Blume–Emery–Griffiths model on the hcp lattice, with J₁, J₁′, J₃, K₁ and D

The infinite hcp lattice consists of the integer points (x, y, z) with x − y ≡ 0 mod 3 for even z and x − y ≡ 1 mod 3 for odd z, with metric R² = x² + xy + y² + 2z². Each site has a spin S = 0 or ±1, and H = Σ J SᵢSⱼ + Σ K Sᵢ²Sⱼ² + Σ D Sᵢ², counting each pair once, with couplings labelled by symmetry class.

class | R² | example | pairs per site
1 | 3 | (0,0,0) to (1,1,0), Δz = 0 | 3
1′ | 3 | (0,0,0) to (1,0,1), Δz = ±1 | 3
3 | 8 | (0,0,0) to (0,0,2) | 1

Bound the ground-state energy per site, E₀, for (J₁, J₁′, J₃, K₁, D) = (5, 1, −2, 1, 1), (8, −9, 4, 1, 2), (4, 2, 1, 4, 1), (3, −3, 1, 2, 3), (2, 1, 1, −2, 2), (4, −1, −2, −2, −1) and (4, 1, −1, −4, −2).

With spatial averages Q = ⟨S²⟩, C = ⟨SᵢSⱼ⟩ and X = ⟨Sᵢ²Sⱼ²⟩, the energy per site is E = 3J₁C₁ + 3J₁′C₁′ + J₃C₃ + 3K₁X₁ + DQ. An inequality that holds in every state of a small cluster can be averaged over all the cluster's symmetry images. That makes it a linear constraint on these moments in any configuration, periodic or not. Below, a, b, c, … are the values on a cluster's sites, in order, and brackets give the classes of their pairs. Each step adds a constraint that the last optimum violates, and minimizes E again. The steps were picked from a wider search, with the final certificate known.

For (5, 1, −2, 1, 1), E = Q + 15C₁ + 3C₁′ − 2C₃ + 3X₁. Term by term, E ≥ −20 at the moments (Q, C₁, C₁′, C₃, X₁) = (0, −1, −1, 1, 0).
On the pair a (0,0,0), b (0,0,2) [in class 3], the integer N = a−b has ⟨N⟩ = 0 and ⟨N²⟩ = 2Q − 2C₃, so N(N−1) ≥ 0 gives L₁ = Q − C₃ ≥ 0. It was −1 at the last optimum; now linear programming gives E ≥ −19 at (1, −1, −1, 1, 0).
On (0,0,0), (1,1,0) [in class 1], ab + a²b² ≥ 0 in all 3² states, so L₂ = C₁ + X₁ ≥ 0. It was −1; now E ≥ −16 at (1, −1, −1, 1, 1).
On the equilateral triangle a (0,0,0), b (1,1,0), c (−1,2,0) [all pairs in class 1], 2a² + 2b² + 2c² + 3ab + 3ac + 3bc − a²b² − a²c² − b²c² ≥ 0 in all 3³ states, so L₃ = 2Q + 3C₁ − X₁ ≥ 0. It was −2; now E ≥ −10 at (1, −1/2, −1, 1, 1/2).
On the sites of L₂, −a² − b² + a²b² ≥ −1 in all 3² states, so L₄ = 1 − 2Q + X₁ ≥ 0. It was −1/2; now E ≥ −23/3 at (2/3, −1/3, −1, 2/3, 1/3).
On (0,0,0), (1,1,0), (1,0,1) [ab in class 1; ac, bc in 1′], 2c² + ab + 2ac + 2bc + a²b² ≥ 0 in all 3³ states, so L₅ = 2Q + C₁ + 4C₁′ + X₁ ≥ 0. It was −8/3; now E ≥ −17/3 at (2/3, −1/3, −1/3, 2/3, 1/3).
On the regular tetrahedron a (2,−1,0), b (0,0,0), c (1,1,0), d (1,0,1) [ab, ac, bc in 1; ad, bd, cd in 1′], a² + b² + c² + 2ab + 2ac + ad + 2bc + bd + cd ≥ 0 in all 3⁴ states, so L₆ = Q + 2C₁ + C₁′ ≥ 0. It was −1/3; now E ≥ −14/3 at (2/3, −1/3, 0, 2/3, 1/3).
The certificate is E + 14/3 = 2L₁ + L₂ + (8/3)L₃ + (14/3)L₄ + 3L₆, in which no term is negative. From above, a search of periodic cells suggests S = −1 where x ≡ 0 mod 3; S = +1 for 2; otherwise S = 0 (6-site cell). Per cell SᵢSⱼ sums to −6 over 18, 0 over 18 and 4 over 6 pairs, which matches the optimum, so E₀ = −14/3.
Relative to the ordering energy (a uniformly random configuration’s energy minus this one’s), 2 + 14/3 = 20/3, the gap went 230%, 215%, 170%, 80%, 45%, 15%, 0, and dropping one constraint reopens it to 10% (L₁), 5.0% (L₂), 80% (L₃), 35% (L₄) or 15% (L₆). For general couplings the multipliers are −J₃ on L₁, (J₃ + 6K₁ + D − 3J₁′)/2 on L₂, (6J₁ − 9J₁′ − J₃ − 6K₁ − D)/6 on L₃, (3J₁ − 2J₃ − 3K₁ − 2D)/3 on L₄ and 3J₁′ on L₆. Varying J₃ alone, the proof holds for −4 ≤ J₃ ≤ 0. Below −4 the structure is beaten by S = −1 where x + y ≡ 0 mod 2; otherwise S = +1 (4-site cell), with moments (1, −1/3, −1/3, 1, 1). Above 0 it is beaten by S = −1 where 4x + 3z ≡ 0, 1, 3, 10 mod 12; S = +1 for 4, 6, 7, 9; otherwise S = 0 (12-site cell), with moments (2/3, −1/3, 0, −2/3, 1/3).

For (8, −9, 4, 1, 2), E = 2Q + 24C₁ − 27C₁′ + 4C₃ + 3X₁. With L₁ to L₆, E ≥ −110/3 at (2/3, −1/3, 1, −1, 1/3).
On (0,0,0), (1,0,1) [in class 1′], (a−b)(a−b−1) ≥ 0 gives L₇ = Q − C₁′ ≥ 0. It was −1/3; now E ≥ −34 at (1, −1/3, 1, −1, 1).
On the sites of L₅, (a+b−2c)(a+b−2c−1) ≥ 0 gives L₈ = 3Q + C₁ − 4C₁′ ≥ 0. It was −4/3; now E ≥ −25 at (1, −1/3, 2/3, −1, 1).
On the triangular bipyramid a (1,0,−1), b (2,−1,0), c (0,0,0), d (1,1,0), e (1,0,1), add these lines, whose means follow the arrows:
  2(b² + c² + d²) + a² + e² → 8Q
  4(bc + bd + cd) → 12C₁
  −3(ab + ac + ad + be + ce + de) → −18C₁′
  2ae → 2C₃
Over 3⁵ states the least sum is 0, so L₉ = 4Q + 6C₁ − 9C₁′ + C₃ ≥ 0. It was −5; now E ≥ −10 at (1, −1/3, 1/9, −1, 1).
On the sites of L₉, add:
  2(b² + c² + d²) → 6Q
  3(bc + bd + cd) → 9C₁
  −3(ab + ac + ad + be + ce + de) → −18C₁′
  3ae → 3C₃
  −(b²c² + b²d² + c²d²) → −3X₁
Over 3⁵ states the least sum is −3, so L₁₀ = 1 + 2Q + 3C₁ − 6C₁′ + C₃ − X₁ ≥ 0. It was −2/3; now E ≥ −9 at (3/4, −1/3, 0, −1, 1/2).
On the sites of L₉, add:
  3(a² + e²) + 2(b² + c² + d²) → 12Q
  4(bc + bd + cd) → 12C₁
  −5(ab + ac + ad + be + ce + de) → −30C₁′
  6ae → 6C₃
Over 3⁵ states the least sum is 0, so L₁₁ = 2Q + 2C₁ − 5C₁′ + C₃ ≥ 0. It was −1/6; now E ≥ −44/5 at (4/5, −1/3, 1/15, −3/5, 3/5).
The certificate is E + 44/5 = 3L₃ + (37/5)L₄ + (7/5)L₉ + (7/5)L₁₀ + (6/5)L₁₁. Take S = 0 where 2x − z ≡ 0, 5 mod 10; S = −1 for 2, 3, 6, 9; otherwise S = +1 (10-site cell). Per cell SᵢSⱼ sums to −10 over 30, 2 over 30 and −6 over 10 pairs, which matches the optimum, so E₀ = −44/5.
Relative to the ordering energy, 8/3 + 44/5 = 172/15, the gap went 243%, 220%, 141%, 10%, 1.7%, 0, and dropping one constraint reopens it to 10% (L₃), 32% (L₄), 13% (L₉), 6.1% (L₁₀) or 1.7% (L₁₁). As C₃ = −3/5 + L₃ + (4/5)L₄ − (6/5)L₉ − (1/5)L₁₀ + (12/5)L₁₁, any configuration within ε of E₀ has −3/5 − (6/7)ε ≤ C₃ ≤ −3/5 + 2ε.

For (4, 2, 1, 4, 1), E = Q + 12C₁ + 6C₁′ + C₃ + 12X₁. With L₁ to L₁₁, E ≥ −15/7 at (4/7, −1/7, −2/7, −1, 1/7).
On the regular tetrahedron a (2,−1,0), b (0,0,0), c (1,1,0), d (1,0,1), add:
  2d² → 2Q
  ab + ac + bc → 3C₁
  2(ad + bd + cd) → 6C₁′
  a²b² + a²c² + b²c² → 3X₁
Over 3⁴ states the least sum is 0, so L₁₂ = 2Q + 3C₁ + 6C₁′ + 3X₁ ≥ 0. It was −4/7; now E ≥ −8/5 at (3/5, −1/5, −1/5, −1, 1/5).
On the sites of L₉, add:
  2(a² + e²) → 4Q
  bc + bd + cd → 3C₁
  2(ab + ac + ad + be + ce + de) → 12C₁′
  4ae → 4C₃
  b²c² + b²d² + c²d² → 3X₁
Over 3⁵ states the least sum is 0, so L₁₃ = 4Q + 3C₁ + 12C₁′ + 4C₃ + 3X₁ ≥ 0. It was −4; now E ≥ −3/5 at (3/5, −1/5, −1/5, 0, 1/5).
On the sites of L₉, add:
  3(a² + e²) + 2(b² + c² + d²) → 12Q
  4(bc + bd + cd) → 12C₁
  5(ab + ac + ad + be + ce + de) → 30C₁′
  6ae → 6C₃
Over 3⁵ states the least sum is 0, so L₁₄ = 2Q + 2C₁ + 5C₁′ + C₃ ≥ 0. It was −1/5; now E ≥ −6/11 at (6/11, −1/11, −2/11, 0, 1/11).
On the sites of L₃, −a² − b² − c² + a²b² + a²c² + b²c² ≥ −1 in all 3³ states, so L₁₅ = 1 − 3Q + 3X₁ ≥ 0. It was −4/11; now E ≥ −2/5 at (2/5, −1/15, −2/15, 0, 1/15).
The certificate is E + 2/5 = (48/5)L₂ + (3/10)L₁₂ + (1/10)L₁₃ + (3/5)L₁₄ + (2/5)L₁₅. Take S = −1 where 2x − z ≡ 0 mod 5; S = +1 for 4; otherwise S = 0 (10-site cell). Per cell SᵢSⱼ sums to −2 over 30, −4 over 30 and 0 over 10 pairs, which matches the optimum, so E₀ = −2/5.
Relative to the ordering energy, 6 + 2/5 = 32/5, the gap went 27%, 19%, 3.1%, 2.3%, 0, and dropping one constraint reopens it to 23% (L₂), 1.6% (L₁₂), 0.69% (L₁₃), 1.6% (L₁₄) or 2.3% (L₁₅). The simpler choice of S = −1 where 2x − z ≡ 0 mod 6; S = +1 for 1; otherwise S = 0 (6-site cell) has moments (1/3, 0, −1/9, 0, 0), so the certificate's nonzero term is L₁₄ = 1/9, and it lies (3/5)·(1/9) = 1/15 above the lower bound.

For (3, −3, 1, 2, 3), E = 3Q + 9C₁ − 9C₁′ + C₃ + 6X₁. With L₁ to L₁₅, E ≥ −1/3 at (1/3, 0, 5/27, 1/3, 0).
On the sites of L₁₂, add:
  2d² → 2Q
  ab + ac + bc → 3C₁
  −2(ad + bd + cd) → −6C₁′
  a²b² + a²c² + b²c² → 3X₁
Over 3⁴ states the least sum is 0, so L₁₆ = 2Q + 3C₁ − 6C₁′ + 3X₁ ≥ 0. It was −4/9; now E ≥ −1/5 at (2/5, −1/15, 2/15, 0, 1/15).
The certificate is E + 1/5 = (21/5)L₂ + (2/5)L₉ + (3/5)L₁₁ + (1/5)L₁₅ + (2/5)L₁₆. Take S = −1 where 2x − z ≡ 0, 1 mod 10; S = +1 for 5, 6; otherwise S = 0 (10-site cell). Per cell SᵢSⱼ sums to −2 over 30, 4 over 30 and 0 over 10 pairs, which matches the optimum, so E₀ = −1/5.
Relative to the ordering energy, 14/3 + 1/5 = 73/15, the gap went 2.7%, 0, and dropping one constraint reopens it to 14% (L₂), 7.3% (L₉), 2.7% (L₁₁), 1.5% (L₁₅) or 2.7% (L₁₆). For general couplings the multipliers are (12J₁ + 21J₁′ + 15J₃ + 18K₁ + 6D)/10 on L₂, (9J₁ − 3J₁′ − 5J₃ − 9K₁ − 3D)/10 on L₉, (3J₁′ + 15J₃ + 9K₁ + 3D − 9J₁)/10 on L₁₁, (J₁ − 2J₁′ − K₁ − 2D)/5 on L₁₅ and (6K₁ + 2D − 6J₁ − 3J₁′ − 5J₃)/10 on L₁₆. Varying K₁ alone, the proof holds for 4/3 ≤ K₁ ≤ 22/9. Below 4/3 the structure is beaten by S = −1 where 4x + 3z ≡ 0, 1, 3, 10 mod 12; S = +1 for 4, 6, 7, 9; otherwise S = 0 (12-site cell), with moments (2/3, −1/3, 0, −2/3, 1/3).

For (2, 1, 1, −2, 2), E = 2Q + 6C₁ + 3C₁′ + C₃ − 6X₁. With L₁ to L₁₆, E ≥ −36/5 at (1, −1/3, −1/15, −1, 1).
On (0,0,0), (1,0,1), (0,0,2) [ab, bc in 1′; ac in 3], ab + ac + bc ≥ −1 in all 3³ states, so L₁₇ = 1 + 2C₁′ + C₃ ≥ 0. It was −2/15; now E ≥ −64/9 at (1, −1/3, −1/9, −7/9, 1).
On the sites of L₉, add:
  2(b² + c² + d²) → 6Q
  3(bc + bd + cd) → 9C₁
  3(ab + ac + ad + be + ce + de) → 18C₁′
  3ae → 3C₃
  −(b²c² + b²d² + c²d²) → −3X₁
Over 3⁵ states the least sum is −3, so L₁₈ = 1 + 2Q + 3C₁ + 6C₁′ + C₃ − X₁ ≥ 0. It was −4/9; now E ≥ −7 at (1, −1/3, 0, −1, 1).
The certificate is E + 7 = (7/4)L₃ + (3/4)L₁₇ + (1/4)L₁₈ + 2(1 − Q) + 4(1 − X₁). Take S = −1 where 2x + 2y + z ≡ 0, 3 mod 4; otherwise S = +1 (4-site cell). Per cell SᵢSⱼ sums to −4 over 12, 0 over 12 and −4 over 4 pairs, which matches the optimum, so E₀ = −7.
Relative to the ordering energy, −4/3 + 7 = 17/3, the gap went 3.5%, 2.0%, 0, and dropping one constraint reopens it to 8.8% (L₃) or 2.0% (L₁₈). Dropping just L₁₇ costs nothing. As C₃ = −1 + (1/2)L₃ + (3/2)L₁₇ − (1/2)L₁₈, and C₃ ≥ −1 always, any configuration within ε of E₀ has −1 ≤ C₃ ≤ −1 + 2ε.

For (4, −1, −2, −2, −1), E = −Q + 12C₁ − 3C₁′ − 2C₃ − 6X₁. With L₁ to L₁₈, E ≥ −14 at (1, −1/3, 1/3, 1, 1).
The certificate is E + 14 = (10/3)L₃ + (1/3)L₉ + 9(1 − Q) + (7/3)(1 − C₃) + (8/3)(1 − X₁). Take S = −1 where x + y + z ≡ 0 mod 2; otherwise S = +1 (4-site cell). Per cell SᵢSⱼ sums to −4 over 12, 4 over 12 and 4 over 4 pairs, which matches the optimum, so E₀ = −14.
Relative to the ordering energy, −10/3 + 14 = 32/3, dropping one constraint reopens the gap to 23% (L₃). Dropping just L₉ costs nothing. The simpler choice of S = 0 everywhere has moments (0, 0, 0, 0, 0), so the certificate's nonzero terms are 1 − Q = 1, 1 − C₃ = 1 and 1 − X₁ = 1, and it lies 9·1 + (7/3)·1 + (8/3)·1 = 14 above the lower bound.

For (4, 1, −1, −4, −2), E = −2Q + 12C₁ + 3C₁′ − C₃ − 12X₁. With L₁ to L₁₈, E ≥ −20 at (1, −1/3, −1/3, 1, 1).
The certificate is E + 20 = 2L₃ + 3L₆ + 9(1 − Q) + (1 − C₃) + 10(1 − X₁). Take S = −1 where x + y ≡ 0 mod 2; otherwise S = +1 (4-site cell). Per cell SᵢSⱼ sums to −4 over 12, −4 over 12 and 4 over 4 pairs, which matches the optimum, so E₀ = −20.
Relative to the ordering energy, −20/3 + 20 = 40/3, dropping one constraint reopens the gap to 11% (L₃). Dropping just L₆ costs nothing. As C₁ = −1/3 + (1/3)L₃ + (2/3)(1 − Q) − (1/3)(1 − X₁), any configuration within ε of E₀ has −1/3 − (1/30)ε ≤ C₁ ≤ −1/3 + (1/6)ε.

The searches whose results were kept took 0.4 s.